Two-electron density-matrix bounds for XeF⁺, (10e, 10o)

The bond length is set to 1.86 Å. H is the Coulomb Hamiltonian of 10 electrons in the 10 natural orbitals of a ¹A₁ CASSCF/def2-SVP (core potential on Xe) solution, with 12 inner orbitals (7 a₁, 1 a₂, 2 b₁, 2 b₂) kept full. This finite model is defined by its integrals in double precision, and its lower bounds say nothing about the continuum.

Orbitals (C2v labels; main atomic weights; outer means beyond the valence shells):
1 (b₁), 2 (b₂): Xe 5pπ
3 (b₁), 4 (b₂): F 2pπ
5 (a₁): σ; F 2p 66%, Xe 5p 31%
6 (a₁): σ*; Xe 5p 52%, F 2p 29%, non-valence 14%
7 (b₁), 8 (b₂): outer F pπ
9 (a₁), 10 (a₂): outer F dδ

The determinant Φ with occupations |2222200000⟩ lies at −427.1475 hartree. E is H's lowest singlet eigenvalue, in millihartree (mEh) from there, and −E will be called the correlation energy. How closely does each positivity condition bound E, and what does it forbid?

Energy bounds are rounded outwards (lower ones down, upper ones up). The gaps and percentages that follow come from the printed numbers, and are rounded down where marked ≥.

⟨H⟩ is linear in the one- and two-electron density matrices (the moments), so its minimum under conditions that every state obeys is a lower bound, here certified in interval arithmetic. The minimizing moments are called the optimum. With annihilators a, occupations n = a†a and their total N, ⟨B†B⟩ ≥ 0 for any linear combination B of monomials aa (D), a†a† (Q) or a†a (G). For aaa (T1) or a†aa (T2), the three-electron terms cancel in ⟨B†B + BB†⟩ ≥ 0. The moments are spin-invariant, and obey the sum rules ⟨X(N − 10)⟩ = ⟨XS_z⟩ = 0 for X = 1 or a†a. So the 10 electrons form 15 singlet and 30 triplet pairs, as do the 10 holes. The 722 distinct moments fill blocks of these sizes.
operators | A₁ | A₂ | B₁ | B₂
D, Q, spin 0 | 19 | 12 | 12 | 12
D, Q, spin 1 | 9 | 12 | 12 | 12
G, spin 0 | 28 | 24 | 24 | 24
G, spin 1 | 28 | 24 | 24 | 24
T1, spin 1/2 | 83 | 81 | 83 | 83
T1, spin 3/2 | 28 | 36 | 28 | 28
T2, spin 1/2 | 252 | 244 | 252 | 252
T2, spin 3/2 | 111 | 117 | 111 | 111

H couples Φ by V = 216 mEh to a function with occupations |2222020000⟩ that lies Δ = 1214 above it, so those two alone reach about Δ/2 − √(V² + Δ²/4) = −37. Full CI (4,956 ¹A₁ functions) gives a state Ψ with the leading weights |2222200000⟩ 0.956, |2222020000⟩ 0.018, |2212111000⟩ 0.0063, |2221110100⟩ 0.0063, |2211201100⟩ 0.0041, |2202202000⟩ 0.0023 and occupations 2.000, 2.000, 1.981, 1.981, 1.949, 0.053, 0.016, 0.016, 0.002, 0.002. Ψ proves E ≤ −126.672 and is numerically exact, so a lower bound's gap to that is its own slack. Among cheaper upper bounds, CISD (99 functions) gives −121.4, CISDT (525 functions) gives −122.0 and CISDTQ (1,702 functions) gives −126.573.

In the ladder, Pauli caps each spin orbital at one electron. An eigenvalue is the least value of a condition's mean square over B with coefficients of norm 1, and the last column has those below −10⁻⁵ of the next two conditions, at each optimum.
conditions | E ≥ | gap | gap over −E | seconds | eigenvalues
D | −8757 | 8630.328 | 6813% | 0.2 | Q −1.5, G −10
D+Pauli | −8106 | 7979.328 | 6299% | 0.2 | Q −1.0, G −7.0
DQ | −728 | 601.328 | 475% | 0.3 | G −0.88, T1 −0.19
DG | −141.03 | 14.358 | 11% | 0.4 | Q −0.028, T1 −0.028
DQG | −134.24 | 7.568 | 6.0% | 0.5 | T1 −0.0026, T2 −0.0039
DQG+T1 | −131.53 | 4.858 | 3.8% | 1.4 | T2 −0.0014
DQG+T2 | −126.976 | 0.304 | 0.24% | 11 | –
DQG+T1+T2 | −126.976 | 0.304 | 0.24% | 12 | –

D alone lets orbital 1 [Xe 5pπ] hold 2.48 electrons, and Pauli closes 7.5% of the D gap.

The D+Pauli optimum violates Q, for example on orbital 1 [Xe 5pπ]. For B = a†₁↑a†₁↓, B†B = (1−n₁↑)(1−n₁↓) = 1 − n₁↑ − n₁↓ + n₁↑n₁↓ has the rounded mean 0.000 in Ψ, but −0.978 in that optimum. In all, Q closes 92% of the D+Pauli gap. Imposing this inequality alone gives E ≥ −7605, or 6.8% of the gain from Q.

The DQ optimum violates G, for example on orbitals 3 [F 2pπ], 5 [σ], 6 [σ*] and 7 [outer F pπ]. Take B₁ = a†₇↑a₃↑, B₂ = a†₆↓a₅↓ and B₃ = a†₅↑a₆↑.
rounded mean of | Ψ | DQ
B₁†B₁ = n₃↑(1−n₇↑) = n₃↑ − n₃↑n₇↑ | 0.990 | 0.915
B₂†B₂ = n₅↓(1−n₆↓) = n₅↓ − n₅↓n₆↓ | 0.973 | 0.910
B₃†B₃ = (1−n₅↑)n₆↑ = n₆↑ − n₅↑n₆↑ | 0.025 | 0.079
B₁†B₂ = a†₃↑a₇↑a†₆↓a₅↓ = −a†₃↑a†₆↓a₇↑a₅↓ | −0.009 | 0.000
B₁†B₃ = a†₃↑a₇↑a†₅↑a₆↑ = −a†₃↑a†₅↑a₇↑a₆↑ | 0.035 | 0.272
B₂†B₃ = a†₅↓a₆↓a†₅↑a₆↑ = a†₅↑a†₅↓a₆↓a₆↑ | −0.135 | −0.287
For B = B₁ − B₂ − 3B₃, the last column gives ⟨B†B⟩ = 0.915 + 0.910 + 9×0.079 − 2×0.000 − 6×0.272 − 6×0.287 = −0.818, against 1.186 in Ψ. In all, G closes 99% of the DQ gap. Imposing this 3×3 block alone gives E ≥ −696, or 5.4% of the gain from G. All of G on these 4 orbitals gives E ≥ −559, or 28% of that gain.

The DG optimum violates Q, for example on orbitals 5 [σ] and 6 [σ*]. For B = a†₅↑a†₆↑, B†B = (1−n₅↑)(1−n₆↑) = 1 − n₅↑ − n₆↑ + n₅↑n₆↑ has the rounded mean 0.000 in Ψ, but −0.005 in that optimum. In all, Q closes 47% of the DG gap. Imposing this inequality alone gives E ≥ −139.76, or 19% of the gain from Q. All of Q on these 2 orbitals gives E ≥ −139.53, or 22% of that gain.

The DQG optimum violates T1, for example on orbitals 3, 4 [F 2pπ], 7, 8 [outer F pπ] and 10 [outer F dδ]. Take B₁ = a₁₀↑a₈↑a₇↑ and B₂ = a₁₀↑a₄↑a₃↑ (braces are anticommutators).
rounded mean of | Ψ | DQG
{B₁†, B₁} = n₇↑n₈↑n₁₀↑ + (1−n₇↑)(1−n₈↑)(1−n₁₀↑) = 1 − n₇↑ − n₈↑ − n₁₀↑ + n₇↑n₈↑ + n₇↑n₁₀↑ + n₈↑n₁₀↑ | 0.9834 | 0.9840
{B₂†, B₂} = n₃↑n₄↑n₁₀↑ + (1−n₃↑)(1−n₄↑)(1−n₁₀↑) | 0.0010 | 0.0001
{B₁†, B₂} = [n₁₀↑ + (1−n₁₀↑)]a†₇↑a†₈↑a₄↑a₃↑ = a†₇↑a†₈↑a₄↑a₃↑ | −0.0288 | −0.0284
In the last column the cross term's size exceeds the Cauchy–Schwarz limit √(0.9840×0.0001) = 0.0099. For B = B₁ + 22B₂, ⟨B†B + BB†⟩ = 0.9840 + 484×0.0001 − 44×0.0284 = −0.2172, against 0.2002 in Ψ. In all, T1 closes 36% of the DQG gap. Imposing this 2×2 block alone gives E ≥ −134.07, or 6.3% of the gain from T1. All of T1 on these 5 orbitals gives E ≥ −134.01, or 8.5% of that gain.

The DQG optimum violates T2, for example on orbitals 3 [F 2pπ], 5 [σ], 6 [σ*] and 7 [outer F pπ]. Take B₁ = a†₇↓a₇↑a₆↑ and B₂ = a†₅↓a₇↑a₃↑.
rounded mean of | Ψ | DQG
{B₁†, B₁} = n₆↑n₇↑(1−n₇↓) + (1−n₆↑)(1−n₇↑)n₇↓ = n₇↓ + n₆↑n₇↑ − n₆↑n₇↓ − n₇↑n₇↓ | 0.0048 | 0.0040
{B₂†, B₂} = n₃↑(1−n₅↓)n₇↑ + (1−n₃↑)n₅↓(1−n₇↑) | 0.0017 | 0.0003
{B₁†, B₂} = [n₇↑ + (1−n₇↑)]a†₅↓a†₆↑a₇↓a₃↑ = a†₅↓a†₆↑a₇↓a₃↑ | −0.0009 | −0.0019
In the last column the cross term's size exceeds the Cauchy–Schwarz limit √(0.0040×0.0003) = 0.0011. For B = B₁ + 2B₂, ⟨B†B + BB†⟩ = 0.0040 + 4×0.0003 − 4×0.0019 = −0.0024, against 0.0080 in Ψ. In all, T2 closes 96% of the DQG gap. Imposing this 2×2 block alone gains next to nothing. All of T2 on these 4 orbitals gives E ≥ −133.92, or 4.4% of the gain from T2.

The DQG+T1 optimum violates T2, for example on orbitals 3, 4 [F 2pπ], 5 [σ] and 6 [σ*]. Take B₁ = a†₄↓a₅↑a₄↑, B₂ = a†₃↓a₅↑a₃↑ and B₃ = a†₆↓a₆↑a₅↑.
rounded mean of | Ψ | DQG+T1
{B₁†, B₁} = n₄↑(1−n₄↓)n₅↑ + (1−n₄↑)n₄↓(1−n₅↑) = n₄↓ − n₄↑n₄↓ + n₄↑n₅↑ − n₄↓n₅↑ | 0.00522 | 0.00470
{B₂†, B₂} = n₃↑(1−n₃↓)n₅↑ + (1−n₃↑)n₃↓(1−n₅↑) | 0.00522 | 0.00470
{B₃†, B₃} = n₅↑n₆↑(1−n₆↓) + (1−n₅↑)(1−n₆↑)n₆↓ | 0.00044 | 0.00026
{B₁†, B₂} = [n₅↑ + (1−n₅↑)]a†₃↓a†₄↑a₄↓a₃↑ = a†₃↓a†₄↑a₄↓a₃↑ | −0.00040 | −0.00056
{B₁†, B₃} = −[n₅↑ + (1−n₅↑)]a†₄↑a†₆↓a₆↑a₄↓ = −a†₄↑a†₆↓a₆↑a₄↓ | −0.00062 | −0.00118
{B₂†, B₃} = −[n₅↑ + (1−n₅↑)]a†₃↑a†₆↓a₆↑a₃↓ = −a†₃↑a†₆↓a₆↑a₃↓ | −0.00062 | −0.00118
For B = B₁ + B₂ + 3B₃, the last column gives ⟨B†B + BB†⟩ = 0.00470 + 0.00470 + 9×0.00026 − 2×0.00056 − 6×0.00118 − 6×0.00118 = −0.00354, against 0.00616 in Ψ. In all, T2 closes 94% of the DQG+T1 gap. Imposing this 3×3 block alone gives E ≥ −131.50, or 0.7% of the gain from T2. All of T2 on these 4 orbitals gives E ≥ −131.49, or 0.9% of that gain.

The optima's moments, here and above, are uncertified. In this selection, n with no arrow counts both spins, and S is an orbital's spin.
rounded mean of | Ψ | DQG+T1+T2 | DQG+T1 | DQG | DQ
n₁, n₂ | 2.000 | 1.999 | 1.999 | 1.998 | 1.986
n₃, n₄ | 1.981 | 1.980 | 1.979 | 1.980 | 1.831
n₅ | 1.949 | 1.949 | 1.947 | 1.944 | 1.842
n₆ | 0.053 | 0.054 | 0.057 | 0.059 | 0.179
n₇, n₈ | 0.016 | 0.017 | 0.017 | 0.018 | 0.162
n₉, n₁₀ | 0.002 | 0.002 | 0.003 | 0.003 | 0.011
a†₆↑a†₆↓a₅↓a₅↑ | −0.135 | −0.135 | −0.139 | −0.143 | −0.288
a†₇↑a†₇↓a₃↓a₃↑ | −0.050 | −0.050 | −0.054 | −0.054 | −0.262
a†₆↑a†₆↓a₃↓a₃↑ | −0.020 | −0.020 | −0.017 | −0.018 | −0.017
S₅·S₆ | −0.009 | −0.009 | −0.009 | −0.009 | 0.000
S₃·S₇ | −0.008 | −0.008 | −0.008 | −0.008 | −0.003

So −126.976 ≤ E ≤ −126.672. CISD provably holds at least 121.4/134.24 ≥ 90.4% of the correlation energy by DQG, and 121.4/126.976 ≥ 95.6% by DQG+T1+T2.